Sturmian bounds for He₂H⁴⁺ as a bent triatomic

Nuclei 1–3, of charges 2, 1, 2, are fixed in the xy plane with R₁₂ = 2.5, R₂₃ = 2.5 and an angle of 75° at 2, which the x axis bisects. An electron in ℝ³, at distances r₁, r₂, r₃ from them, has H = −½Δ − 2/r₁ − 1/r₂ − 2/r₃ in atomic units. We enclose its ground energy E.

Bounds are rounded outwards (lower ones down, upper ones up), and the ratios Mv/v up for E's lower bound and down for its upper one. Gaps and percentages of −E come from the printed bounds.

The point group C₂v makes the sites within {1,3} equivalent. The table gives the distances Rᵢⱼ, the potential of the other charges Zⱼ, and ⟨H⟩ (rounded up) in each nucleus's own 1s orbital. Distances, overlaps and matrices are shown rounded, but used unrounded.
site | to 1 | to 2 | to 3 | Σ Zⱼ/Rᵢⱼ | 1s energy
1 | 0 | 2.5 | 3.04 | 1.06 | −3.05
2 | 2.5 | 0 | 2.5 | 1.60 | −2.06
Site 1 gives E ≤ −3.05, and merging all 5 units of charge gives E ≥ −12.5.

In the inner product of −½Δ + k²/2, k/rᵢ = Σₙ Pᵢₙ/n, where Pᵢₙ projects on the n² Sturmians of shell n about site i (hydrogen orbitals, all with exponent k). So H ≥ −k²/2 exactly when K = Σ ZᵢPᵢₙ/n is at most k (Birman–Schwinger). Past shell N, replacing 1/n by 1/(N+1) raises K and gives a lower bound on E, while replacing it by 0 gives an upper bound. As Σₙ Pᵢₙ = 1, either leaves a finite matrix.

For N = 1, K ≤ 2.5 + ½Σ ZᵢPᵢ₁, and that sum's nonzero eigenvalues are those of Mᵢⱼ = S(Rᵢⱼ)Zⱼ, with the overlap S(R) = (1+kR)e^(−kR). For a positive v, the top one lies between the least and greatest (Mv)ᵢ/vᵢ (Collatz–Wielandt). At k = 3.55, S(2.5) = 0.0014 and the rest are under 0.0005. With v = 1 the greatest ratio is 2.002. So K ≤ 2.5 + 2.002/2 ≤ 3.55, and E ≥ −6.30125.
For the upper bound, K ≥ Σ ZᵢPᵢ₁. At k = 2, S(2.5) = 0.040 and S(3.04) = 0.016. With v = 1 on {1,3} alone the least ratio is 2.032. So K reaches 2.032 ≥ 2, and E ≤ −2.

More shells, with k tuned, give these bounds in interval arithmetic. Only functions invariant under C₂v are needed, as the ground state is positive.
N | functions | tail 5/(N+1) | lower | upper | gap/(−E) | time
1 | 2 | 5/2 | −6.13 | −2.07 | 131% | 30 ms
2 | 7 | 5/3 | −4.51 | −2.17 | 75% | 20 ms
3 | 17 | 5/4 | −3.81 | −2.48 | 43% | 20 ms
4 | 33 | 1 | −3.47 | −2.74 | 23% | 30 ms
6 | 90 | 5/7 | −3.25 | −2.96 | 9.3% | 50 ms
8 | 190 | 5/9 | −3.18 | −3.04 | 4.5% | 0.1 s
12 | 567 | 5/13 | −3.143 | −3.091 | 1.7% | 0.6 s
16 | 1260 | 5/17 | −3.132 | −3.107 | 0.80% | 3.2 s
18 | 1755 | 5/19 | −3.130 | −3.110 | 0.64% | 6.0 s
From N = 12 to 18 the gap falls like N^−2.4. The upper bound passes site 1's −3.05 by N = 12. An uncertified Ritz calculation in 183 Gaussians gives −3.122.

A cut only misprices the weight beyond it. Here, uncertified, are the N = 18 trial state's weights ⟨Pᵢₙ⟩ in percent, the Gaussians' ⟨1/rᵢ⟩ = −∂E/∂Zᵢ, and the same derivative of the N = 2 lower bound.
site | n=1 | 2 | 3 | 4 | 5 | 6 | n>6 | ⟨1/rᵢ⟩ | at N=2
1 | 45.8 | 5.1 | 3.8 | 7.9 | 10.9 | 7.5 | 19.0 | 1.12 | 1.99
2 | 1.0 | 4.7 | 15.6 | 23.9 | 17.1 | 11.0 | 26.7 | 0.433 | 0.996
So ⟨−½Δ⟩ ≈ −3.122 + 4×1.12 + 0.433 ≈ 1.8. Cutting only some sites from 12 shells to 2 drops the lower bound from −3.143 to −3.988 for {1,3} (27% of −E) and −3.446 for {2} (9.7%).

Multiplying every length by t, at N = 12, with the nuclear repulsion U ≥ 2.914/t:
t | E | gap/(−E) | E + U at least
0.25 | [−6.6691, −6.6639] | 0.078% | 4.98
0.5 | [−4.541, −4.528] | 0.29% | 1.28
0.75 | [−3.605, −3.579] | 0.73% | 0.280
1 | [−3.143, −3.091] | 1.7% | −0.229
1.25 | [−2.901, −2.818] | 2.9% | −0.570
1.5 | [−2.77, −2.64] | 4.9% | −0.828
2 | [−2.62, −2.42] | 8.3% | −1.17
E rises with t (Lieb–Simon), so each row's lower bound holds out to the next, starting from −12.5 at t = 0. That keeps E + U above He⁺'s −2 for all t ≤ 2.